Bound states of a waveguide junction with three leads

· · · · · ↑ ·
· · · · A B ·
· · · C D E F
← G H I · J ·
· K L M N O P
· · · · Q · ↓

The lettered columns are 1, 1, 2, 1, 2 and 2 wide, and the rows, from the top, 2, 2, 1, 1 and 2 high. Each arrow continues its row or column to infinity. With hard walls, bound the eigenvalues λₙ of −∇² below the continuum.

Bounds are rounded outwards (lower ones down, upper ones up). Gaps and binding energies come from the printed numbers.

The leads are 1 and 2 wide, so the continuum's edge is π²/4 = 2.467401. Hersch's method gives each shared border its own number p, and adds p∫ψ² over that border to the energy on one side and −p∫ψ² on the other, which changes nothing in total. Each piece then separates into intervals with these Robin coefficients at their ends (∞ at walls), and λ₁ is at least the lowest piece's level. The table gives each interval's two coefficients and its ground state, with rounded constants and coordinates measured within the piece, and adds up the exact levels, each rounded down.

piece | x ends: ground state | y ends: ground state | level ≥
A | (∞, −0.5): sin(1.17x) | (−0.7, ∞): sinh(0.570(2−y)) | 1.358 − 0.326 = 1.032
B | (0.5, ∞): sin(1.01(2−x)) | (−0.3, 1.18): sin(0.232(2−y) + 0.19) | 1.028 + 0.053 = 1.081
C | (∞, −0.5): x | (0.7, ∞): sin(1.07(2−y)) | 1.153
D | (0.5, −0.4): sinh(0.311x + 0.73) | (∞, 0.7): sin(1.07y) | −0.097 + 1.153 = 1.056
E | (0.4, 1.2): sin(0.751(2−x) + 0.56) | (1.1, 0.3): sin(0.703y + 0.57) | 0.563 + 0.493 = 1.056
F | (−1.2, ∞): sinh(1.18(2−x)) | (∞, ∞): sin(πy/2) | −1.390 + 2.467 = 1.077
G | (2.97, −1.2): sinh(1.08x + 0.38) | (0, ∞): cos(πy/2) | −1.159 + 2.467 = 1.308
H | (1.2, −1.6): cosh(1.62x + 0.95) | (0.8, ∞): sin(1.96(1−y)) | −2.621 + 3.836 = 1.215
I | (1.6, ∞): sin(1.24(2−x)) | (0.8, −0.7): sinh(0.668y + 1.2) | 1.539 − 0.446 = 1.093
J | (∞, ∞): sin(πx/2) | (1, −1.1): cosh(1.11y + 1.5) | 2.467 − 1.239 = 1.228
K | (∞, −1.4): sinh(1.14x) | (∞, 0): sin(πy/2) | −1.301 + 2.467 = 1.166
L | (1.4, −0.3): sin(0.702x + 0.46) | (∞, −0.8): sin(0.759y) | 0.492 + 0.576 = 1.068
M | (0.3, 1.6): sin(0.754(2−x) + 0.44) | (∞, −0.8): sin(0.759y) | 0.569 + 0.576 = 1.145
N | (−1.6, −1.9): cosh(2.21x − 0.92) | (2.9, ∞): sin(2.44(1−y)) | −4.882 + 5.962 = 1.080
O | (1.9, 1.8): sin(1.05x + 0.51) | (∞, −1): y | 1.108
P | (−1.8, ∞): sinh(1.80(2−x)) | (1.18, ∞): sin(2.09(1−y)) | −3.231 + 4.349 = 1.118
Q | (∞, ∞): sin(πx) | (∞, −2.9): sinh(2.90y) | 9.869 − 8.410 = 1.459

The lead at G, with p = −2.97, has π² − 2.97² ≥ 1.048 and the leads at B and P, with p = −1.18, have π²/4 − 1.18² ≥ 1.075. So λ₁ ≥ 1.032.

Cutting off a lead 1.5 widths down with a Robin wall of coefficient κ leaves a tail that costs at least its threshold minus κ². So λₙ is at least the smaller of that and the cut region's n-th level, which finite elements bound by Lehmann–Goerisch. The same functions, with tails that decay at the rate κ, give upper bounds. Binding is the edge minus the upper bound.

n | widest lead's κ | lower | upper | binding/edge | gap/binding
1 | 1.111 | 1.23092 | 1.23095 | 50.1% | 0.0024%
2 | 0.5609 | 2.15258 | 2.15263 | 12.8% | 0.016%
3 | 0.4332 | 2.27959 | 2.27965 | 7.61% | 0.032%

Neumann cuts at the arrows' tails (Robin ones in narrower leads) leave level 4 at or above 2.846, so exactly three levels lie below the edge. The maps give the trial probabilities in percent (uncertified), with the sign of ψ, or ± where both signs matter.

n = 1, with 1% in the leads:
 ·  ·  ·  6 24  ·
 ·  ·  3 13 48  3
<1 <1 <1  ·  2  ·
<1 <1 <1 <1 <1 <1
 ·  ·  · <1  ·  ·

n = 2, with 2% in the leads:
  ·   ·   ·  −1  −8   ·
  ·   · +35  +6  ±1  <1
 +1  +4 +29   ·  <1   ·
 <1  +3 +10  <1  <1  <1
  ·   ·   ·  <1   ·   ·

n = 3, with 17% in the leads:
  ·   ·   ·  +5 +32   ·
  ·   ·  +2  ±1 −24  −6
 <1  <1  +3   ·  −8   ·
 <1  <1  +1  <1  −1  <1
  ·   ·   ·  <1   ·   ·